Barta and Temple with polynomials for a Coulomb-plus-quadratic potential in a disc

(a) A particle in the unit disc, with ψ = 0 on the boundary, has H = −∇² + V with V = 12r² − 2/r (ħ²/2m = 1). E₀ is its lowest energy with angular momentum ℓ = 1. Enclose E₀.
(b) As in (a), with V = 20r² − 2/r.
(c) As in (a), with V = 30r² − 2/r.

Bounds are rounded outwards (lower ones down, upper ones up), the second level without V is rounded down, and energy variances are rounded up. Gaps and percentages come from the rounded numbers as printed.

(a) Writing ψ = re^(iθ)f(r) makes f a radial function in 4 dimensions, with ∇²f = f″ + 3f′/r and weight r³.

If f > 0 inside, Barta's inequality gives E₀ ≥ inf U, where U = Hf/f.

For f = (1 − r)(1 − 3r/5) = 1 − 8r/5 + 3r²/5, Hf = 14/(5r) − 8/5 − 6r/5 + 12r² − 96r³/5 + 36r⁴/5, and
  r(5 − 3r)(U − 25/2) = 14 − 113r/2 + 75r²/2 + 60r³ − 36r⁴ = 36r(r − 1/3)²(1 − r) + (131/2)(r − 121/262)² + 31/1048 ≥ 0
so E₀ ≥ 25/2 = 12.5.

Without V the second level of this sector is j² > 49, with j the second zero of the Bessel function of order 1. As for hydrogen, −(1/10)∇² − 2/r ≥ −(2/3)²/(1/10) = −40/9, which leaves 9/10 of the kinetic energy. As
  V + 2/r = 12r² ≥ 0
H's second level is E₁ ≥ 441/10 − 40/9 > 39 = ρ. If E₁ ≥ ρ, then (H − E₀)(H − ρ) ≥ 0, so a state of mean energy η < ρ and variance σ² gives Temple's bounds η − σ²/(ρ − η) ≤ E₀ ≤ η.

For f = 1 − r − r²/2 + r³/2, (H − 14)f = 1/r − 8 + 15r/2 + 18r² − 19r³ − 6r⁴ + 6r⁵. Averaging over the normalized measure, ⟨rⁿ⟩ = 4/(n + 4). Then
  ‖f‖² = ⟨1 − 2r + 2r³ − 3r⁴/4 − r⁵/2 + r⁶/4⟩ = 1 − 8/5 + 8/7 − 3/8 − 2/9 + 1/10 = 23/504
  (f, (H − 14)f) = ⟨1/r − 9 + 15r + 15r² − 179r³/4 + 31r⁴/4 + 61r⁵/2 − 25r⁶/2 − 6r⁷ + 3r⁸⟩ = 4/3 − 9 + 12 + 10 − 179/7 + 31/8 + 122/9 − 5 − 24/11 + 1 = 59/5544
  ‖(H − 14)f‖² = ⟨1/r² − 16/r + 79 − 84r − 1079r²/4 + 562r³ + 147r⁴ − 870r⁵ + 235r⁶ + 444r⁷ − 192r⁸ − 72r⁹ + 36r¹⁰⟩ = 2 − 64/3 + 79 − 336/5 − 1079/6 + 2248/7 + 147/2 − 1160/3 + 94 + 1776/11 − 64 − 288/13 + 72/7 = 2942/15015
so η = 14 + (59/5544)/(23/504) = 3601/253 and σ² = (2942/15015)/(23/504) − (59/253)² < 4.24. Thus E₀ ≥ 3601/253 − 4.24/(39 − 3601/253) > 14.062.

So 14.062 ≤ E₀ ≤ 14.234, a gap of 1.1% of the kinetic energy (15.1). Numerically (uncertified) E₀ ≈ 14.1426. On the same scale the lower bounds 12.500 and 14.062 miss it by 11% and 0.53%, and the upper by 0.61%.

(b) For f = (1 − r)(1 − 3r/5) = 1 − 8r/5 + 3r²/5, Hf = 14/(5r) − 8/5 − 6r/5 + 20r² − 32r³ + 12r⁴, and
  r(5 − 3r)(U − 41/3) = 14 − 187r/3 + 41r² + 100r³ − 60r⁴ = (r − 1/3)²[60r(1 − r) + 801/16] + (1805/48)(r − 9/19)² ≥ 0
so E₀ ≥ 41/3 > 13.666.

As for hydrogen, −(1/10)∇² − 2/r ≥ −(2/3)²/(1/10) = −40/9, which leaves 9/10 of the kinetic energy. As
  V + 2/r = 20r² ≥ 0
H's second level is E₁ ≥ 441/10 − 40/9 > 39 = ρ.

For f = 1 − 7r/4 + 3r²/4, (H − 16)f = 13/(4r) − 37/2 + 53r/2 + 8r² − 35r³ + 15r⁴. Averaging over the normalized measure, ⟨rⁿ⟩ = 4/(n + 4). Then
  ‖f‖² = ⟨1 − 7r/2 + 73r²/16 − 21r³/8 + 9r⁴/16⟩ = 1 − 14/5 + 73/24 − 3/2 + 9/32 = 11/480
  (f, (H − 16)f) = ⟨13/(4r) − 387/16 + 981r/16 − 209r²/4 − 233r³/8 + 329r⁴/4 − 105r⁵/2 + 45r⁶/4⟩ = 13/3 − 387/16 + 981/20 − 209/6 − 233/14 + 329/8 − 70/3 + 9/2 = 19/1680
  ‖(H − 16)f‖² = ⟨169/(16r²) − 481/(4r) + 1029/2 − 1857r/2 + 715r²/4 + 3633r³/2 − 2346r⁴ + 235r⁵ + 1465r⁶ − 1050r⁷ + 225r⁸⟩ = 169/8 − 481/3 + 1029/2 − 3714/5 + 715/6 + 1038 − 1173 + 940/9 + 586 − 4200/11 + 75 = 1127/3960
so η = 16 + (19/1680)/(11/480) = 1270/77 and σ² = (1127/3960)/(11/480) − (38/77)² < 12.2. Thus E₀ ≥ 1270/77 − 12.2/(39 − 1270/77) > 15.951.

So 15.951 ≤ E₀ ≤ 16.494, a gap of 3.5% of the kinetic energy (15.5). Numerically (uncertified) E₀ ≈ 16.4320. On the same scale the lower bounds 13.666 and 15.951 miss it by 18% and 3.1%, and the upper by 0.40%.

(c) For f = (1 − r)(1 − 3r/5) = 1 − 8r/5 + 3r²/5, Hf = 14/(5r) − 8/5 − 6r/5 + 30r² − 48r³ + 18r⁴, and
  r(5 − 3r)(U − 76/5) = 14 − 70r + 228r²/5 + 150r³ − 90r⁴ = 90r(r − 1/3)²(1 − r) + (800/7)(r − 7/20)² + 46r²/35 ≥ 0
so E₀ ≥ 76/5 = 15.2.

For f = (1 − r)(1 − 7r/5 + 3r²/5) = 1 − 12r/5 + 2r² − 3r³/5, Hf = 26/(5r) − 56/5 + 5r + 156r²/5 − 72r³ + 60r⁴ − 18r⁵, and
  r(1 − r)(5 − 7r + 3r²)(U − 49/3) = 26 − 413r/3 + 221r² − 22r³/3 − 311r⁴ + 300r⁵ − 90r⁶ = (r − 1/2)²[(1 − r)[90r(r − 2/3)² + (581/6 − 163r/2)] + 4/9] + (361/72)(r − 11/19)² ≥ 0
so E₀ ≥ 49/3 > 16.33.

As for hydrogen, −(1/10)∇² − 2/r ≥ −(2/3)²/(1/10) = −40/9, which leaves 9/10 of the kinetic energy. As
  V + 2/r = 30r² ≥ 0
H's second level is E₁ ≥ 441/10 − 40/9 > 39 = ρ.

For f = 1 − 5r/3 + 2r²/3, (H − 19)f = 3/r − 21 + 91r/3 + 52r²/3 − 50r³ + 20r⁴. Averaging over the normalized measure, ⟨rⁿ⟩ = 4/(n + 4). Then
  ‖f‖² = ⟨1 − 10r/3 + 37r²/9 − 20r³/9 + 4r⁴/9⟩ = 1 − 8/3 + 74/27 − 80/63 + 2/9 = 5/189
  (f, (H − 19)f) = ⟨3/r − 26 + 202r/3 − 425r²/9 − 176r³/3 + 1034r⁴/9 − 200r⁵/3 + 40r⁶/3⟩ = 4 − 26 + 808/15 − 850/27 − 704/21 + 517/9 − 800/27 + 16/3 = 1/105
  ‖(H − 19)f‖² = ⟨9/r² − 126/r + 623 − 1170r − 971r²/9 + 29444r³/9 − 32156r⁴/9 − 520r⁵ + 9580r⁶/3 − 2000r⁷ + 400r⁸⟩ = 18 − 168 + 623 − 936 − 1942/27 + 117776/63 − 16078/9 − 2080/9 + 3832/3 − 8000/11 + 400/3 = 775/2079
so η = 19 + (1/105)/(5/189) = 484/25 and σ² = (775/2079)/(5/189) − (9/25)² < 14. Thus E₀ ≥ 484/25 − 14/(39 − 484/25) > 18.64.

So 18.64 ≤ E₀ ≤ 19.36, a gap of 4.5% of the kinetic energy (16.1). Numerically (uncertified) E₀ ≈ 19.138. On the same scale the lower bounds 15.20, 16.33 and 18.64 miss it by 24%, 17% and 3.1%, and the upper by 1.4%.